A moment bootstrap for the Hubbard model on the checkerboard lattice at n = 2/3

Spin-½ electrons move on an infinite two-dimensional lattice with sites A and B in each cell. Each cell's bonds, with the far end's cell offset in brackets, are of two types:
  α (sides): A–B, A–B(1,0), B–A(0,1), A–B(1,−1), with t = 1
  β (diagonals): A–A(1,0), B–B(0,1), with t = 0.5
Each site has six bonds.

  H = −Σ_bonds t T_ij + Σ_sites U d_i,

with T_ij = Σ_σ (c†_iσ c_jσ + h.c.), n_i = n_i↑ + n_i↓ and d_i = n_i↑ n_i↓. Here U = 6. There are n = 2/3 electrons per site, or 4/3 per cell, and e is the ground-state energy per site. Which families of operators raise the lower bound on e most?

Bounds on e are rounded outwards (lower ones down, upper ones up). Gaps and percentages come from the rounded bounds.

For any operators O_a, the matrix ⟨O_a† O_b⟩ is positive semidefinite. The expectation values (moments) of a ground state averaged over the symmetries of H obey this. So the least energy of all symmetric moments that do, and that have the given density, is a lower bound, which a sum of squares certifies. Sites are named by position, so B10 is site B of cell (1,0). The equation of motion
  [c↑(A11), H] = −0.5 [c↑(A01) + c↑(A21)] − [c↑(B10) + c↑(B11) + c↑(B20) + c↑(B21)] + 6 n↓(A11) c↑(A11)
suggests which O to try.

Positive density matrices on single bonds, kept throughout, give e ≥ −2.9068. At that optimum the amplitudes g = ⟨c†_i↑ c_j↑⟩ around a site have Σg² = 6 × 0.3263² ≈ 0.639, above Pauli's limit ⟨n↑⟩(1 − ⟨n↑⟩) = 0.333 × 0.667 ≈ 0.222. Operators are taken from windows: those of radius 0 to 3, counted in bonds, around the sites A01 B10 A11 hold 3, 13, 33 and 61 sites. Taking as O every c_i and c†_i in the largest window gives −1.7566. That optimum has Σg² = 4 × 0.181² + 2 × 0.155² ≈ 0.179. The site is empty, spin up, spin down or doubly occupied with probabilities 0.3336, 0.33305, 0.33305 and 0.0003, for which Cauchy–Schwarz allows 0.33305(√0.3336 + √0.0003)² ≈ 0.118, so no state has these moments. Adding b_iσ = (2n_i,−σ − 1)c_iσ gives −1.4446. With windows of radius 0, 1, 2 and 3 this bound is −2.8195, −1.4967, −1.4505 and −1.4446.

Upper bounds come from trial states. Uncorrelated sites, filled at random so as to minimize just the on-site terms, have energy 0. A Hartree–Fock state (local spins up to 0.14, hardly any net spin) gives e ≤ −1.0735. Separate strips holding 7/9 of the bonds, in matrix-product states of bond dimension 120, give e ≤ −1.1667. A gap is the distance from a lower bound to −1.1667, relative to the energy 1.1667 gained over the uncorrelated sites.

Each round now tries every remaining family and keeps the best. One-site operators fill the window of radius 1, and the others that of radius 0, which has 3 bonds. Here a pair i, j is a bond; a triple i, j, k is any three connected sites; ñ_i = n_i − 1; S is the spin. Adjoints and all spin components are included. The 4-site ρ is the density matrix of the sites A01 B10 A11 B11. A ground state also has ⟨[H, O]⟩ = 0, which is tried for number-conserving O of low degree whose equation needs no new moments. Each entry is the rise of the rounded lower bound, in percent of the distance 0.2779 from −1.4446 to the upper bound, and 0 stands for anything under 0.05.
family | new moments at first | round 1 | round 2 | round 3
{n_i, n_i², S_i, c†_i c_j} | 80 | 0 | 0 | 0.1
{c_i c_i, c_i c_j} | 26 | 0 | 0 | 0
ñ_i c_j | 193 | 0.6 | 0.4 | 0.1
S_i c_j | 194 | 3.9 | kept | kept
c†_i c_j c_j | 196 | 0.2 | 0.2 | 0.1
S_i S_j | 2 | 0 | 0 | 0
{c†_i b_j, b†_i b_j} | 26 | 0 | 0 | 0
S_i b_j | 194 | 2.1 | 2.2 | kept
ñ_i b_j | 193 | 0.8 | 0.1 | 0.1
c†_i c_j c_k | 361 | 0 | 0 | 0
4-site ρ | 157 | 0 | 0.2 | 0.3
⟨[H, O]⟩ = 0 | 0 | 0 | 0 | 0

In the ladder each row adds to those above it. The last columns are some uncertified means at one optimum. Sums and limits use their unrounded values.
added | moments | largest matrix | seconds for this solve alone | lower bound | gap | d_i | T_ij on α | T_ij on β | S_i·S_j on α | S_i·S_j on β | Σg² | its Cauchy–Schwarz limit
bonds only | 18 | 4 | <0.1 | −2.9068 | 149% | 0.059 | 1.305 | 1.305 | −0.161 | −0.161 | 0.639 | 0.208
c_i | 66 | 61 | 0.1 | −1.7566 | 51% | 0.0003 | 0.724 | 0.620 | −0.250 | −0.097 | 0.179 | 0.118
b_i | 174 | 122 | 0.7 | −1.4446 | 24% | 0.024 | 0.668 | 0.503 | −0.188 | −0.264 | 0.143 | 0.175
S_i c_j | 368 | 128 | 0.8 | −1.4339 | 23% | 0.026 | 0.666 | 0.521 | −0.068 | −0.070 | 0.145 | 0.178
S_i b_j | 557 | 134 | 1 | −1.4278 | 22% | 0.028 | 0.667 | 0.524 | −0.074 | −0.069 | 0.145 | 0.180
4-site ρ | 696 | 134 | 2 | −1.4270 | 22% | 0.028 | 0.667 | 0.526 | −0.075 | −0.064 | 0.146 | 0.181
all the others at once | 1742 | 158 | 8 | −1.4170 | 21% | 0.031 | 0.668 | 0.528 | −0.072 | −0.069 | 0.147 | 0.183
A spin with six neighbours has Σ_j S_i·S_j ≥ −2. In the row 'b_i', a site holds a spin with probability 0.619, which allows −1.238, yet the sum is −1.281. The later rows respect this to 0.01.

From the bound −1.4270 after round 3, leaving out c_i costs 0.4620; b_i costs 0.2099; S_i c_j costs 0.0110; S_i b_j costs 0.0064; 4-site ρ costs 0.0008.

The gap 0.2503 of the best bound splits among the terms of H by the difference of their uncertified means:
term | coefficient per site | mean in the bound | in the best trial state | part of the gap
d_i | 6 | 0.03062 | 0.03717 | 0.039
T_ij on α bonds | −2 | 0.66823 | 0.58412 | 0.168
T_ij on β bonds | −0.5 | 0.52848 | 0.44312 | 0.043

Result: −1.4170 ≤ e ≤ −1.1667, a gap of 21%. The best mean-field energy found, −1.0735, is too high by 0.0932 to 0.3435.